The magnetization curve of the spin-3/2 Heisenberg sawtooth chain with single-ion anisotropy

Each cell n ∈ ℤ has spins aₙ and bₙ of length 3/2 (ħ = 1), and

H = H₀ − h Sᶻ_total, with H₀ = Σₙ [aₙ·bₙ + bₙ·aₙ₊₁ + 0.75 aₙ·aₙ₊₁ + 2 [(aᶻₙ)² + (bᶻₙ)²]].

Bound M, the ground state's Sᶻ per cell, for h ≥ 0.

Bounds on energies, M and h are rounded outwards (lower ones down, upper ones up). Widths come from the printed bounds.

Let e(h) be the ground-state energy per cell. At h = 5, the translates of

K = a₁·b₁ + b₁·a₂ + 0.75 a₁·a₂ + (aᶻ₁)² + (aᶻ₂)² + 2 (bᶻ₁)² − 2.5 aᶻ₁ − 2.5 aᶻ₂ − 5 bᶻ₁

add up to H. The lowest sectors of K begin at −4.273 for total Sᶻ = ½ (12 states), −5.7041 for 3/2 (10), −5.265 for 5/2 (6) and −3.492 for 7/2 (3). So e(5) ≥ −5.705.

Below, L ≤ e comes in the same way from clusters of up to five spins, with the best added operator that cancels between translates. These are separate certificates, which are not printed, and L(5) = −5.395 improves on the bound from K. A matrix-product state with ⟨H₀⟩ ≤ ε and magnetization m (both rounded safely) gives e ≤ U = ε − hm, rounded up. Reversing all spins shows that M ≥ 0 for h > 0. A ground state at h is a trial state at h′, so (h′ − h)M ≤ U(h) − L(h′), and the best h′ on each side gives the last column. A cluster certificate proves M = 3 for h > 11.501.

h | ε | m | U | L | proved M
0 | −2.059 | 0 | −2.059 | −2.121 | within ±0.20
1 | −1.9289 | 0.2594 | −2.1883 | −2.256 | 0.06 to 0.45
2 | −1.5798 | 0.5 | −2.5798 | −2.634 | 0.32 to 0.76
3 | −0.3271 | 1 | −3.3271 | −3.3333 | 0.69 to 1.01
4 | −0.3271 | 1 | −4.3271 | −4.3337 | 0.993 to 1.068
5 | 0.6878 | 1.2067 | −5.3457 | −5.395 | 1.01 to 1.46
6 | 2.7916 | 1.5911 | −6.755 | −6.804 | 1.36 to 1.92
7 | 5.3611 | 2 | −8.6389 | −8.667 | 1.83 to 2.05
8 | 5.3611 | 2 | −10.6389 | −10.679 | 1.97 to 2.29
9 | 8.3471 | 2.3517 | −12.8182 | −12.921 | 2.13 to 2.53
10 | 10.118 | 2.5387 | −15.269 | −15.341 | 2.34 to 2.72
11 | 12.2084 | 2.7372 | −17.9008 | −17.98 | 2.55 to 2.92
12 | 15.1875 | 3 | −20.8125 | −20.8125 | 3

The trial energy −0.3271 − h exceeds L(3) by at most 0.0062 and L(4) by at most 0.0066, so 1 − 0.0062/(h − 3) ≤ M ≤ 1 + 0.0066/(4 − h) in between. For 3.25 ≤ h ≤ 3.75, this keeps M within 0.975 to 1.027, where 1 is 1/3 of saturation. The trial state at h = 3 has, averaged over n, ⟨aᶻₙ⟩ = 0.451, ⟨bᶻₙ⟩ = 0.549, ⟨aₙ·bₙ⟩ = −1.157, ⟨bₙ·aₙ₊₁⟩ = −1.157, ⟨aₙ·aₙ₊₁⟩ = 0.084, ⟨(aᶻₙ)²⟩ = 0.434 and ⟨(bᶻₙ)²⟩ = 0.528.

The trial energy 5.3611 − 2h exceeds L(7) by at most 0.0281 and L(8) by at most 0.0401, so 2 − 0.0281/(h − 7) ≤ M ≤ 2 + 0.0401/(8 − h) in between. For 7.25 ≤ h ≤ 7.75, this keeps M within 1.88 to 2.17, where 2 is 2/3 of saturation. The trial state at h = 7 has, averaged over n, ⟨aᶻₙ⟩ = 0.660, ⟨bᶻₙ⟩ = 1.340, ⟨aₙ·bₙ⟩ = 0.186, ⟨bₙ·aₙ₊₁⟩ = 0.186, ⟨aₙ·aₙ₊₁⟩ = −0.250, ⟨(aᶻₙ)²⟩ = 0.639 and ⟨(bᶻₙ)²⟩ = 1.949.

At h = 4, the rows 3 and 5 give (−3.3333 + 4.3271)/1 ≤ M ≤ (−4.3271 + 5.395)/1. That interval depends on the cluster (a run of sites in the order a₁, b₁, a₂, …) as follows.

best of up to three clusters of each length, by the sum of both L | L(3) | L(5) | M(4) | width, as a part of saturation | time
a₁b₁a₂ | −3.631 | −5.705 | 0.69 to 1.38 | 23% | 0.2 s
a₁…b₂ | −3.395 | −5.466 | 0.93 to 1.14 | 7.0% | 0.6 s
first table (up to 5 spins) | −3.3333 | −5.395 | 0.993 to 1.068 | 2.5% | 4 s

The rounded table can't prove an exactly flat plateau, but it limits how wide one can be. A state of magnetization M has ⟨H₀⟩ ≥ L + hM for every row of the first table. To be a ground state it must lie at or below every trial energy, which is possible only between the fields listed here for chosen values of M.

M | ⟨H₀⟩ ≥ | lowest h | highest h
0 | −2.121 | 0 | (−1.9289 + 2.121)/0.2594 ≤ 0.75
1 | −0.3333 | (−0.3333 + 1.5798)/(1 − 0.5) ≥ 2.49 | (0.6878 + 0.3333)/(1.2067 − 1) ≤ 4.95
2 | 5.333 | (5.333 − 2.7916)/(2 − 1.5911) ≥ 6.21 | (8.3471 − 5.333)/(2.3517 − 2) ≤ 8.58